Casimir bounds for Cr₃Cu₂ as a cubane with a dangling site

Sites 1, 2, 3 are Cr³⁺ (s = 3/2); sites 4, 5 are Cu²⁺ (s = 1/2). H = Σ J Sᵢ·Sⱼ over 7 bonds (model values, cm⁻¹):
J = 20 on 1–2, 1–3, 1–4, 2–3, 2–4, 3–4
J = −20 on 4–5
Bound E₀, the lowest of its 256 energies, by splitting H into solvable pieces.

Bounds are rounded outwards (lower ones down, upper ones up). Gaps, the slack and its shares come from the printed numbers.

If H is a sum of pieces, E₀ is at least the sum of their lowest eigenvalues. S(A) sums the spins on the sites A, so S(A)² = Σ s(s+1) + 2Σ Sᵢ·Sⱼ. Two such spins of sizes a and b, coupled to c (written a ⊗ b → c), have S(A)·S(B) = [c(c+1) − a(a+1) − b(b+1)]/2. Images are under the 6 symmetries generated by (2 3) and (1 2).

Minimizing each bond, E₀ ≥ −3×20×(3/2)×(3/2 + 1) − 3×20×(1/2)×(3/2 + 1) − 20×(1/2)×(1/2) = −305. That would need S₁·S(2,3,4) = −2×3.75 − 1.25 = −8.75, below its minimum −6.75.

A star is a site with some of its neighbours. A linear program shares the couplings among stars:
  10 S₁·S(2,3,4) ≥ −10×(3/2)×(7/2 + 1) = −67.5; likewise S₂·S(1,3,4) and S₃·S(1,2,4)
  10 S₄·S(1,2,3) ≥ −10×(1/2)×(9/2 + 1) = −27.5
  −20 S₄·S₅ ≥ −20×(1/2)×(1/2) = −5
Pairs in several pieces get their full J: 2×10 = 20 on 1–2, 1–4 (and pairs equivalent by symmetry). So E₀ ≥ −3×67.5 − 27.5 − 5 = −235. No weights do better: ⟨Sᵢ·Sⱼ⟩ = −35/12 on 1–2, 1–3, 2–3; −11/12 on 1–4, 2–4, 3–4; 0.25 on 4–5 obeys all such inequalities at this energy. But it makes S(1,2,3,4)² = 12 + 2×(−3×35/12 − 3×11/12) = −11, below its minimum 0.

Adding triangles and tetrahedra:
  10 S(1,2,3,4)² ≥ 0
  −20 S₄·S₅ ≥ −20×(1/2)×(1/2) = −5
Subtract the squares' s(s+1) terms, 30×3.75 + 10×0.75 = 120. So E₀ ≥ −5 − 120 = −125. Bicliques such as S(1,2)·S(3,4) gain nothing.

Any state's mean energy bounds E₀ from above. A collinear state with 2, 3 down frustrates 1–4, 2–3 and gives −2×45 − 2×15 − 5 + 15 + 45 = −65. In a coupled state Sᵢ acts as gᵢS(A) (projection theorem), with g = 1 at first. Joining A to B adds the energy K times the product S(A)·S(B), where K = Σ J gᵢgⱼ over the bonds between them:
  Align S(3,4) to 2: g = 1/4 for s = 1/2 and 3/4 for s = 3/2, inner bonds 20×0.75 = 15.
  S₁ with S(3,4), 3/2 ⊗ 2 → 3/2: product (3.75 − 3.75 − 6)/2 = −3, K = 20×(3/4) + 20×(1/4) = 20, energy −60; g scales by (3.75 − 3)/3.75 = 1/5 and 4/5.
  S(1,3,4) with S₂, 3/2 ⊗ 3/2 → 0: product (0 − 3.75 − 3.75)/2 = −3.75, K = 2×20×(1/5) + 20×(3/5) = 20, energy −75.
So E₀ ≤ 15 − 60 − 75 = −120, with S = 1/2 carried by S₅.

method | certified E₀ | relative gap to −122.3205
7 bonds | ≥ −305.00 | 149%
+ 23 stars | ≥ −235.00 | 92%
+ 5 triangles and tetrahedra | ≥ −125.00 | 2.2%
+ 3 bicliques | ≥ −125.00 | 2.2%
+ mixtures of S(A)², S(B)², S(A)·S(B) (<0.1 s) | ≥ −125.00 | 2.2%
SDP, ⟨O†O⟩ ≥ 0 for O linear in the spins (4 moments, <0.1 s) | ≥ −135.01 | 10%
SDP, O quadratic (13 moments, <0.1 s) | ≥ −122.3206 | <0.001%
collinear | ≤ −65.00 | 47%
coupled | ≤ −120.00 | 1.9%
diagonalization (blocks ≤ 13, <0.1 s) | −122.3206 to −122.3205 | 0

Uncertified ⟨Sᵢ·Sⱼ⟩, averaged over images, in one of the degenerate ground states (coupled state in brackets): −1.75 (−1.75) on 1–2, −0.23 (−0.25) on 1–4, 0.18 (0.00) on 4–5. The last split's slack, −122.3205 + 125 = 2.6795, divides among its pieces by how far their means in that state (from unrounded correlations) exceed their minima:
piece | mean | minimum | share with images
10 S(1,2,3,4)² | 1.34 | 0 | 50%
−20 S₄·S₅ | −3.66 | −5 | 50%

Diagonalization finds S = 1/2 for the ground state. It puts other total spins, led by 3/2, above −105.01, so at least 17.3105 cm⁻¹ higher.